Ground-state bootstrap of two coupled Kerr oscillators with one-photon driving

Bosonic modes a and b have, with no cut-off on the number of quanta,
  H = a†²a² − 3a†a + b†²b² + 2b†b + 0.25(b† + b) − 0.5(a†b† + ab) − 2(a†b + b†a).
Bound its lowest eigenvalue E₀ on both sides.

Bounds, including derived ones, are rounded outwards (lower ones down, upper ones up). Widths and growth factors come from the printed numbers.

Means are taken in a ground state, averaged over complex conjugation, so they are real. The equations of motion are
  [a, H] = 2a†a² − 3a − 0.5b† − 2b
  [b, H] = 2b†b² − 0.5a† − 2a + 2b + 0.25
Stationarity, ⟨[O, H]⟩ = 0, gives
  O = a: 2⟨a†a²⟩ − 3⟨a⟩ − 2.5⟨b⟩ = 0
  O = b: 2⟨b†b²⟩ − 2.5⟨a⟩ + 2⟨b⟩ + 0.25 = 0
  O = a²: 4⟨a†a³⟩ − 4⟨a²⟩ − 4⟨ab⟩ − ⟨b†a⟩ = 0
  O = a†b: −2⟨a†b†a²⟩ + 2⟨b†²ab⟩ − 0.5⟨a²⟩ − 2⟨a†a⟩ + 5⟨b†a⟩ + 0.5⟨b²⟩ + 2⟨b†b⟩ + 0.25⟨a⟩ = 0
  O = ab: 2⟨a†a²b⟩ + 2⟨b†ab²⟩ − 2⟨a²⟩ − 0.5⟨a†a⟩ − ⟨ab⟩ − 2⟨b²⟩ − 0.5⟨b†b⟩ + 0.25⟨a⟩ − 0.5 = 0
No operator lowers the ground energy, so ⟨O†[H, O]⟩ ≥ 0:
  O = a: −2⟨a†²a²⟩ + 3⟨a†a⟩ + 0.5⟨ab⟩ + 2⟨b†a⟩ ≥ 0
  O = a†: 2⟨a†²a²⟩ + ⟨a†a⟩ − 0.5⟨ab⟩ − 2⟨b†a⟩ − 3 ≥ 0
  O = b: −2⟨b†²b²⟩ + 0.5⟨ab⟩ + 2⟨b†a⟩ − 2⟨b†b⟩ − 0.25⟨b⟩ ≥ 0
  O = b†: 2⟨b†²b²⟩ − 0.5⟨ab⟩ − 2⟨b†a⟩ + 6⟨b†b⟩ + 0.25⟨b⟩ + 2 ≥ 0
  O = a†a: 0.5⟨ab⟩ + 2⟨b†a⟩ ≥ 0
  O = a†b: 2⟨a†²b†a²b⟩ − 2⟨a†b†²ab²⟩ + 0.5⟨a†a²b⟩ + 2⟨a†b†a²⟩ − ⟨a†b†ab⟩ − 0.5⟨b†ab²⟩ − 2⟨b†²ab⟩ − 2⟨b†²b²⟩ − 0.25⟨a†ab⟩ + ⟨ab⟩ + 2⟨b†a⟩ − 5⟨b†b⟩ − 0.25⟨b⟩ ≥ 0

By themselves, squares O†O with O above degree 2 add nothing, since their leading terms can't cancel. They count in the rows that impose both ⟨O†O⟩ ≥ 0 and ⟨O†[H, O]⟩ ≥ 0. The table has the least and greatest ⟨H⟩ that the constraints allow, for all O up to a degree, from exactly checked semidefinite duals. The width between them is relative to 1.43, the best upper bound's gain over the best coherent state, whose energy is about −6.694.

constraints | free moments | lower | upper | width | seconds
squares only | 37 | −8.209 | none | — | 0.04
both, degree 2 | 51 | −8.195 | −2.64 | 3.9 | 0.08
both, degree 3 | 120 | −8.12951 | −7.04 | 0.76 | 1
both, degree 4 | 228 | −8.12856933 | −7.60 | 0.37 | 18

A trial state with 30 oscillator states a mode gives E₀ ≤ −8.12856920. With constraints left out at degree 3, each bound's distance from the opposite end of the best interval, [−8.12856933, −8.12856920], grows by the factor in brackets:

restriction | lower | upper
O above degree 2 only annihilates | −8.152 (×25) | −3.00 (×4.7)
O above degree 2 has at most one creation operator | −8.1355 (×7.4) | −3.78 (×4.0)
no O above degree 2 mixes modes | −8.141 (×13) | −5.63 (×2.3)
⟨O†[H, O]⟩ ≥ 0 only to degree 2, stationarity kept | −8.1301 (×1.6) | −4.14 (×3.7)
⟨O†O⟩ only to degree 2 | −8.151 (×24) | −6.97 (×1.1)

With ⟨H⟩ at most the trial state's energy, the constraints bound other means, beside uncertified values.

mean of | certified at degree 3 | an optimum with squares only
a†a | [2.6806, 2.6871] | 2.69
b†b | [1.1265, 1.1322] | 1.13
a†²a² | [5.350, 5.381] | 5.32
a† + a | [−3.010, −2.970] | −2.59
a†² + a² | [3.407, 3.430] | 3.47
a†b + b†a | [3.327, 3.340] | 3.34
a†b† + ab | [2.819, 2.837] | 2.83
a†b†ab | [2.810, 2.833] | 2.80

The best coherent state, rounded to a = −1.5 and b = −1, gives E₀ ≤ −6.687. The ratio ⟨a†²a²⟩/⟨a†a⟩² is in [0.7409, 0.7489], so the number distribution is narrower than Poisson's. The variance of a + a† is in [0.70, 0.99], below the vacuum's 1. The covariance of a†a and b†b is negative, in [−0.233, −0.186].